Free energy of the spin-½ XY antiferromagnet in a field on the pyrochlore lattice at T = 4

The infinite pyrochlore lattice has sites A, B, C and D in each cell (x,y,z). The bonds are A–B, A–B(−1,0,0), A–C, A–C(0,−1,0), A–D, A–D(0,0,−1), B–C, B–C(1,−1,0), B–D, B–D(1,0,−1), C–D, C–D(0,1,−1) and their translates, where a bare letter means cell 0. Each site has Pauli matrices X, Y, Z, and H is the sum of XᵢXⱼ + YᵢYⱼ over bonds and −2 Zᵢ over sites. Bound f = −T ln tr e^(−H/T) per site.

Bounds are rounded outwards (lower ones down, upper ones up). Gaps and their scale Δ come from the printed numbers, and Δ is rounded up.

Cover the lattice with copies of a tile of N sites. The product of their Gibbs states gives Nf ≤ −T ln tr e^(−H_tile/T) + ⟨cut bonds⟩ (Gibbs–Bogoliubov). For a lower bound, put bonds related by H's symmetries in one class, and divide each coupling in the tile by the share of its class that the tiles keep. H is then the mean of that tiling's symmetric images, and as f is concave in H, Nf is at least the scaled tile's free energy.

The tile 1 = A, 2 = B, 3 = C, 4 = D has these levels, with Sᶻ = ΣZᵢ/2.
Sᶻ = 0: on ↑↑↓↓, ↑↓↑↓, ↑↓↓↑, ↓↑↑↓, ↓↑↓↑, ↓↓↑↑, [0, 2, 2, 2, 2, 0; 2, 0, 2, 2, 0, 2; 2, 2, 0, 0, 2, 2; 2, 2, 0, 0, 2, 2; 2, 0, 2, 2, 0, 2; 0, 2, 2, 2, 2, 0] gives −4 (×2), 0 (×3), 8
Sᶻ = ±1: on ↑↑↑↓, ↑↑↓↑, ↑↓↑↑, ↓↑↑↑, [0, 2, 2, 2; 2, 0, 2, 2; 2, 2, 0, 2; 2, 2, 2, 0] gives −2 (×3), 6
Sᶻ = ±2: 0
These are without the field, which adds −4 Sᶻ.
The trace is e^(2) + 3e^(3/2) + 2e^(1) + 3 + 4e^(−1/2) + 2e^(−2) + e^(−5/2) ≈ 32.05, and the cut bonds average zero, so f ≤ −3.4672. Scaling 1–2, 1–3, 2–3, 1–4, 2–4, 3–4 by 2 makes the trace 6e^(2) + 6 + 2e^(−2) + 2e^(−4) ≈ 50.64, so f ≥ −3.9248.

These are the bounds from the most compact tiles found, with times that leave out that search.
N | bonds kept | f ≥ | f ≤ | time
4 | 6 of 12 | −3.9248 | −3.4672 | 0.02 s
8 | 13 of 24 | −3.9217 | −3.4912 | 0.04 s
12 | 21 of 36 | −3.8795 | −3.5075 | 2 s

Now order the sites by z, then y, then x, then letter. Give each a shield, a few earlier sites, and let h be its bonds to earlier sites plus its field. By strong subadditivity, f is at least the mean over sites of ⟨h⟩ − T[S(site and shield) − S(shield)]. Each term alone is at least −T ln λmax(R), where R is e^(−h/T) traced over the site.
A has the earlier neighbours B(−1,0,0), C(0,−1,0), D(0,0,−1), and R has eigenvalues 2.367 (×2), 2.410 (×2), 2.604, 2.737, 3.213, 3.259. Its shield then grows by D(0,1,−1), C(1,−1,0).
B has the earlier neighbours A, C(1,−1,0), D(1,0,−1), and R has eigenvalues 2.367 (×2), 2.410 (×2), 2.604, 2.737, 3.213, 3.259. Its shield then grows by D(0,1,−1), D(1,1,−1).
C has the earlier neighbours B, A, D(0,1,−1), and R has eigenvalues 2.367 (×2), 2.410 (×2), 2.604, 2.737, 3.213, 3.259. Its shield then grows by D(0,2,−1), D(−1,2,−1).
D has the earlier neighbours C, B, A, and R has eigenvalues 2.367 (×2), 2.410 (×2), 2.604, 2.737, 3.213, 3.259. Its shield then grows by D(−1,0,0), D(1,−1,0).
So −ln(3.259 × 3.259 × 3.259 × 3.259) gives f ≥ −4.73. The Markov entropy decomposition instead minimizes that mean over density matrices that agree wherever their images under H's symmetries overlap, with shields grown to k sites. Its gap to the best tiling's f ≤ −3.5075 is given relative to Δ = 0.920, the most that the best lower bound lets f lie below −T ln 2.
k | unknown averages | f ≥ | gap/Δ | time
3 | 25 | −3.7186 | 23% | 0.3 s
4 | 300 | −3.6936 | 20% | 2 s
5 | 1413 | −3.6921 | 20% | 16 s

These are some uncertified averages in the density matrices that attain those bounds, with a dash where none of them holds the sites.
average | k = 3 | k = 4 | k = 5
⟨XX⟩ on A, B | −0.132 | −0.128 | −0.128
⟨Z⟩ on A | 0.371 | 0.376 | 0.376
⟨XX⟩ on A, D(0,1,−1) | 0.224 | 0.045 | 0.031
⟨XX⟩ on B(−1,0,0), D(0,1,−1) | – | −0.059 | −0.018
⟨XX⟩ on C(0,−1,0), D(0,1,−1) | – | −0.037 | −0.024
⟨XX⟩ on D(0,0,−1), D(0,1,−1) | – | 0.002 | −0.005
⟨XX⟩ on B, D(0,2,−1) | – | 0.088 | 0.061
⟨XX⟩ on A, D(0,2,−1) | – | 0.088 | 0.061

With translations as the only lattice symmetry, k = 3 gives −3.7269. For comparison, the high-temperature series −T ln 2 − 5T⁻¹ + 4T⁻² + (95/6)T⁻³ is no bound. It is set beside the bounds on f here.
T | k = 3 ≥ | tiles ≤ | series
16 | −11.405 | −11.314 | −11.383
8 | −6.119 | −5.967 | −6.077
4 | −3.719 | −3.507 | −3.525
2 | −2.731 | −2.497 | −0.907
1 | −2.339 | −2.134 | 14.140